Closed-walk bounds for the Kitaev model on a modulated square-octagon lattice, K = (3, 1, 2)

Spins 1/2, with their three Pauli matrices Γ, sit on an infinite square-octagon lattice with a periodic pattern of couplings. Its 2D cell has four sites (A1 to A4), and A3(1,0) is A3 shifted by (1,0) cells. Each cell's six bonds form three symmetry classes:
class 1, K₁ = 3: A1–A2, A3–A4 (making dimers)
class 2, K₂ = 1: A1–A4, A2–A3 (making dimers)
class 3, K₃ = 2: A1–A3(1,0), A2–A4(0,1) (making dimers)
A site uses a different Γ for each of its bonds in H = Σ K ΓᵢΓⱼ. Bound the ground-state energy per site, e, without assuming a flux sector.

Bounds are rounded outwards (lower ones down, upper ones up). Gaps come from the printed bounds.

Kitaev's mapping turns H into free Majorana fermions with conserved bond signs uᵢⱼ = −uⱼᵢ = ±1. For the best signs, e = −⟨|ε|⟩/2, averaged over the eigenvalues ε of Mᵢⱼ = iKuᵢⱼ. Row sums show |ε| ≤ 6. The moments μₙ = ⟨εⁿ⟩ count closed walks, and odd loops cancel against their reverses. Let w₁, w₂ be the mean product of iu around these loops, from −1 (π flux) to 1:
w₁: A1–A2–A3–A4, one square a cell
w₂: A1–A2–A4(0,1)–A1(0,1)–A3(1,1)–A4(1,1)–A2(1,0)–A3(1,0), one octagon a cell
With ΣK² = 14 at A1,
  μ₂ = 14
  μ₄ = 294 + 18w₁
  μ₆ = 7076 + 972w₁
  μ₈ = 182344 + 40248w₁ + 576w₂

Cauchy–Schwarz gives e ≥ −√μ₂/2 ≥ −1.8709. An even polynomial that touches t = |ε| from above at 2 and 5 uses more:
  5900 + 2211t² − 68t⁴ + t⁶ − 6860t = (t − 2)²(t − 5)²(59 + 14t + t²) ≥ 0.
Averaging gives 6860⟨|ε|⟩ ≤ 23938 − 252w₁, which is at most 24190, at w₁ = −1. So e ≥ −2419/1372 > −1.7632.

For a trial sector, take u = 1 along each bond as listed, but −1 on A2–A4(0,1), repeated in every cell. Then w₁ = −1 and w₂ = −1, and this sector has μ₄ = 276 and μ₆ = 6104. Hölder's inequality gives e ≤ −√(μ₂³/μ₄)/2 ≤ −1.5765, and polynomials under |ε| of degree 8, 12, 16, 20 and 60 give −1.7006, −1.7307, −1.7417, −1.7450 and −1.7468. An uncertified band sum is −1.7469.

Any even polynomial above |ε| on [0, 6] bounds e from below once every loop is given its worst flux. A linear program picks one of each degree, and Sturm's theorem checks it. The last two columns describe the uncertified optimum, and like the gap they use the loop relations.
degree | loop types | e ≥ | with loop relations | relative gap to −1.7468 | touches at t | w₁, w₂
2 | 0 | −1.8709 | −1.8709 | 7.1% | 3.7 | –
4 | 1 | −1.8069 | −1.8069 | 3.4% | 3.2, 6.0 | −1
6 | 1 | −1.7597 | −1.7597 | 0.74% | 2.2, 4.8 | −1
8 | 2 | −1.7552 | −1.7552 | 0.48% | 2.1, 4.7, 6.0 | −1, −1
10 | 5 | −1.7500 | −1.7498 | 0.17% | 1.8, 3.7, 5.0 | −1, −1
12 | 8 | −1.7491 | −1.7489 | 0.12% | 1.8, 3.5, 4.9, 6.0 | −1, −1
14 | 15 | −1.7482 | −1.7475 | 0.040% | 1.6, 2.9, 4.4, 5.0 | −1, −1
16 | 34 | −1.7479 | −1.7474 | 0.034% | 1.6, 2.9, 4.3, 5.0, 6.0 | −1, −1
18 | 74 | −1.7479 | −1.7471 | 0.017% | 1.5, 2.6, 3.8, 4.6, 5.1 | −1, −1
20 | 163 | −1.7479 | −1.7471 | 0.017% | 1.5, 2.5, 3.6, 4.5, 5.1, 6.0 | −1, −1
The 15454 loop relations at degree 20 are among the linear inequalities that follow when two loops' signs fix that of a third.

The best lower bound is the table's entry for degree 18 with loop relations, from a separate polynomial that isn't printed. So −1.7471 ≤ e ≤ −1.7468. At degree 20 with the loop relations, w₁ ≥ −0.98 would force e ≥ −1.7465, so over 99% of those squares have π flux; and w₂ ≥ −0.88 would force e ≥ −1.7467, so over 94% of those octagons have π flux.